Partition function of an Ising spin glass on a random cubic graph

Spins σ = ±1 on sites a to l have H = −ΣJσσ′ over 18 bonds.
J = 1: af, bf, cd, dk, ef, hi, hk
J = −1: ei, kl
J = 2: bg, bj, cg, di, gj
J = −2: ac, aj, el, hl
Bound ln Z at kT = 3.

Bounds are rounded outwards (lower ones down, upper ones up), and the gaps between them come from the printed numbers.

As a trial state, keep only the tree aj, bg, cd, cg, di, dk, ef, el, gj, hk, hl. Correlations multiply along it, with t₁ = tanh(1/3) = 0.3215 and t₂ = tanh(2/3) = 0.5828, so the other bonds' J⟨σσ⟩ are: ac via jg, 2t₂³; af via jgcdkhle, −t₁⁴t₂⁵; bf via gcdkhle, t₁⁴t₂⁴; bj via g, 2t₂²; ei via lhkd, −t₁²t₂³; hi via kd, t₁²t₂; kl via h, t₁t₂. Gibbs–Bogoliubov adds (t₁t₂ + 2t₂² + t₁²t₂ + 2t₂³ − t₁²t₂³ + t₁⁴t₂⁴ − t₁⁴t₂⁵)/T to 12 ln 2 + 7 ln cosh(2/3) + 4 ln cosh(1/3), so ln Z ≥ 10.422. Retuning the tree's correlations gives 10.742, with gj moving most, to 0.93.

If a random tree contains each bond with probability ρ, then H is the mean of tree models with couplings J/ρ, and convexity bounds ln Z from above. With the two trees
ac, aj, bf, bj, cd, di, ei, el, gj, hk, kl
af, aj, bg, bj, cg, di, dk, ef, el, hi, hl
equally likely, ln Z ≤ 12 ln 2 + (5/2) ln cosh(4/3) + (17/2) ln cosh(2/3) ≤ 11.850. Weighting all spanning trees by Π|J| makes ρ = |J| times the effective resistance: it runs from about 0.48 on hk to about 0.76 on el. The unrounded values give 11.823.

Any n sites can hold Σρ ≤ n − 1, and within that limit the best ρ evens out |J|/ρ. Taking the densest part each time, and then contracting it, gives the bonds among a, b, c, g, j, with Σ|J| = 12 for four tree bonds; then the bonds among d, e, h, i, k, l, with Σ|J| = 11 for five tree bonds; then af, bf, cd, ef, with Σ|J| = 4 for two tree bonds. So ln Z ≤ 12 ln 2 + 4 ln cosh(1) + 5 ln cosh(11/15) + 2 ln cosh(2/3) ≤ 11.707, whatever the signs.

Splitting Z by the relative signs of some spins merges them into one, which feels the sum of their fields. Each line bounds one branch's ln Z with its own best ρ, after any constant ΣJσσ′/T among the merged spins.
e = h: field f + k − 4l; 11 ln 2 + ln cosh(4/3) + 4 ln cosh(1) + 3 ln cosh(2/3) + 2 ln cosh(1/2) ≤ 10.930
e = −h: field f − 2i − k; 11 ln 2 + 4 ln cosh(1) + 5 ln cosh(2/3) + ln cosh(1/3) ≤ 10.452
e = h = l: field f; −4/3 + 10 ln 2 + 4 ln cosh(1) + 2 ln cosh(2/3) + 3 ln cosh(1/3) ≤ 7.912
e = h = −l: field f + 2k; 4/3 + 10 ln 2 + 4 ln cosh(1) + 3 ln cosh(2/3) + 2 ln cosh(1/2) ≤ 10.863
e = −h = l: field f − 2i − 2k; 10 ln 2 + 4 ln cosh(1) + 3 ln cosh(7/9) + 2 ln cosh(2/3) ≤ 9.910
e = −h = −l: field f − 2i; 10 ln 2 + 4 ln cosh(1) + 4 ln cosh(2/3) + ln cosh(1/3) ≤ 9.552
e = h = l = d: field c + f + 2i + k; −4/3 + 9 ln 2 + 4 ln cosh(1) + 3 ln cosh(2/3) + ln cosh(1/3) ≤ 7.318
e = h = l = −d: field −c + f − 2i − k; −4/3 + 9 ln 2 + 4 ln cosh(1) + 3 ln cosh(2/3) + ln cosh(1/3) ≤ 7.318
e = h = −l = d: field c + f + 2i + 3k; 4/3 + 9 ln 2 + 5 ln cosh(1) + 3 ln cosh(2/3) ≤ 10.364
e = h = −l = −d: field −c + f − 2i + k; 4/3 + 9 ln 2 + 4 ln cosh(1) + 3 ln cosh(2/3) + ln cosh(1/3) ≤ 9.984
e = −h = l = d: field c + f − k; 9 ln 2 + 4 ln cosh(1) + 2 ln cosh(2/3) + ln cosh(1/3) ≤ 8.443
e = −h = l = −d: field −c + f − 4i − 3k; 9 ln 2 + ln cosh(4/3) + 5 ln cosh(1) + 2 ln cosh(2/3) ≤ 9.530
e = −h = −l = d: field c + f + k; 9 ln 2 + 4 ln cosh(1) + 2 ln cosh(2/3) + ln cosh(1/3) ≤ 8.443
e = −h = −l = −d: field −c + f − 4i − k; 9 ln 2 + ln cosh(4/3) + 4 ln cosh(1) + 2 ln cosh(2/3) + ln cosh(1/3) ≤ 9.151
The table sums Z over these branches and those of further splits, giving each its own retuned tree for the lower bound. The spins are picked greedily for the upper bound, in an untimed search. Gaps are relative to ln Z − 12 ln 2, which by enumeration is 2.646.
spins merged | ln Z ≥ | ln Z ≤ | gap | time
eh | 10.808 | 11.413 | 23% | 0.1 s
ehl | 10.823 | 11.398 | 22% | 0.1 s
ehld | 10.823 | 11.395 | 22% | 0.3 s
ehlda | 10.886 | 11.283 | 15% | 0.4 s
ehldab | 10.939 | 11.136 | 7.4% | 0.6 s
ehldabg | 10.964 | 10.965 | 0.038% | 0.1 s

Of two rings of 3 bonds, none is frustrated; of four rings of 4 bonds, afbj and eihl are frustrated. Enumeration gives the levels −23 (×2), −21 (×8), −19 (×16), −17 (×24), … and ln Z = 10.964. Bethe's choice ρ = 1 gives 10.676, which the bounds already show to be too low. At other temperatures, without branching, ln Z is bounded as follows.
T | tree ≥ | exact | reweighted ≤
12 | 8.43 | 8.48 | 8.56
6 | 8.83 | 8.98 | 9.24
3/2 | 17.03 | 17.14 | 19.16
3/4 | 31.62 | 31.64 | 36.72